Do 4dσ and 4fπ cross in ClC²²⁺?

An electron in ℝ³ has H = −½Δ − 17/r_A − 6/r_B in atomic units, with A and B fixed R apart. In ξ = (r_A+r_B)/R and η = (r_B−r_A)/R, the level 4dσ has axial angular momentum m = 0, one node in ξ and 2 nodes in η, and 4fπ has m = 1, no node in ξ and 2 nodes in η (the names are those of the united atom). Are their energies E(R) ever equal?

Bounds are rounded outwards (lower ones down, upper ones up). The column "apart by at least" and the percentage come from the printed bounds.

4dσ starts from charge 23's 4d as −529/32 − 16.06R². 2sσ, 3pσ and 4dσ never cross, so at large R they end at −289/8 (n = 2 on A), −289/18 (n = 3 on A) and −289/32 (n = 4 on A), 4dσ with parabolic numbers n₁ = 1, n₂ = 2. There it is about −289/32 − 6/R − 36/(17R²).
4fπ starts from charge 23's 4f as −529/32 − 4.015R². 2pπ, 3dπ and 4fπ never cross, so at large R they end at −289/8 (n = 2 on A), −289/18 (n = 3 on A) and −289/32 (n = 4 on A), 4fπ with parabolic numbers n₁ = 0, n₂ = 2. There it is about −289/32 − 6/R − 72/(17R²).
These series put 4dσ lower at small R and 4fπ lower at large R.

With E = −2p²/R², 2r_Ar_B(H−E) is the sum of X = −∂(ξ²−1)∂ + m²/(ξ²−1) + p²(ξ²−1) − 23Rξ on ξ > 1 and Y = −∂(1−η²)∂ + m²/(1−η²) + p²(1−η²) − 11Rη on |η| < 1. 4dσ pairs X's second eigenvalue α with Y's third β, and 4fπ the lowest with the third. As α + β grows with p and vanishes at the level, a level is above a trial energy exactly when its α + β > 0 there. On Laguerre and Legendre series, X and Y are diagonal plus a sum of squares. Dropping the squares beyond a cut gives exact floors under α and β, and zeroing the coefficients beyond it gives ceilings.
At R = 0.7 and p = 2.1, 4dσ has α ≤ −9.9 and β ≤ 9.5, so α + β ≤ −0.4; 4fπ has α ≥ −14.74 and β ≥ 14.88, so α + β ≥ 0.14. So 4dσ < −2(2.1/0.7)² < 4fπ.
At R = 1 and p = 2.95, 4dσ has α ≥ −12.2 and β ≥ 12.9, so α + β ≥ 0.7; 4fπ has α ≤ −18.0 and β ≤ 17.9, so α + β ≤ −0.1. So 4fπ < −2(2.95/1)² < 4dσ.
Hence they cross between 0.7 and 1. At 1, cuts at N Laguerre and L Legendre terms give:
N | L | 4fπ | 4dσ | apart by at least | time
3 | 4 | [−19.5, −16.8] | [−21.4, −16.1] | overlap | 10 ms
3 | 6 | [−17.87, −17.56] | [−16.99, −16.66] | 0.57 | 10 ms
4 | 8 | [−17.589, −17.586] | [−16.717, −16.714] | 0.869 | 10 ms

Bisecting [0.7, 1], with cuts that enclose each level to 1/30 of their difference before rounding:
R | 4dσ | 4fπ | lower | N, L (each the larger of the two levels')
0.8 | [−18.00, −17.99] | [−17.85, −17.84] | 4dσ | 4, 8
0.9 | [−17.36, −17.35] | [−17.77, −17.76] | 4fπ | 4, 8
0.85 | [−17.68, −17.67] | [−17.82, −17.81] | 4fπ | 4, 8
0.82 | [−17.870, −17.868] | [−17.836, −17.834] | 4dσ | 4, 8
0.84 | [−17.742, −17.740] | [−17.826, −17.824] | 4fπ | 4, 8
0.83 | [−17.805, −17.804] | [−17.831, −17.830] | 4fπ | 4, 9
0.825 | [−17.8370, −17.8368] | [−17.8327, −17.8326] | 4dσ | 4, 9
0.828 | [−17.818, −17.817] | [−17.832, −17.831] | 4fπ | 4, 9
0.826 | [−17.8305, −17.8304] | [−17.8322, −17.8321] | 4fπ | 4, 10
A crossing lies in [0.825, 0.826], a range of 0.12%. The product RE falls as R grows, by the virial theorem, so the energy there is between 0.826×(−17.831)/0.825 ≥ −17.853 and 0.825×(−17.836)/0.826 ≤ −17.814, using long cuts for 4dσ's floor at 0.826 and its ceiling at 0.825.

There, uncertified, 4dσ has kinetic energy 12.5, ⟨ξ⟩ = 1.68 and ⟨η⟩ = −0.43 in its eigenfunctions of X and Y, and 4fπ has 17.4, 1.66 and −0.17, so the slopes differ by 4.9/0.825 ≈ 5.9.

Since RE falls, on a stretch [x, y] the difference 4dσ − 4fπ is at least (y × 4dσ's floor at y − x × 4fπ's ceiling at x)/y:
on [1.71, 2], (1.71×14.8 − 2×12.5)/2 ≥ 0.154;
on [1.44, 1.71], (1.44×16 − 1.71×13.3)/1.71 ≥ 0.173;
on [1.25, 1.44], (1.25×16.7 − 1.44×14.4)/1.44 ≥ 0.0965;
on [1.13, 1.25], (1.13×17.2 − 1.25×15.3)/1.25 ≥ 0.248;
on [1.044, 1.13], (1.044×17.4 − 1.13×16)/1.13 ≥ 0.0757;
on [1, 1.044], (1×17.5 − 1.044×16.5)/1.044 ≥ 0.262.
That excludes a crossing from 1 to 2.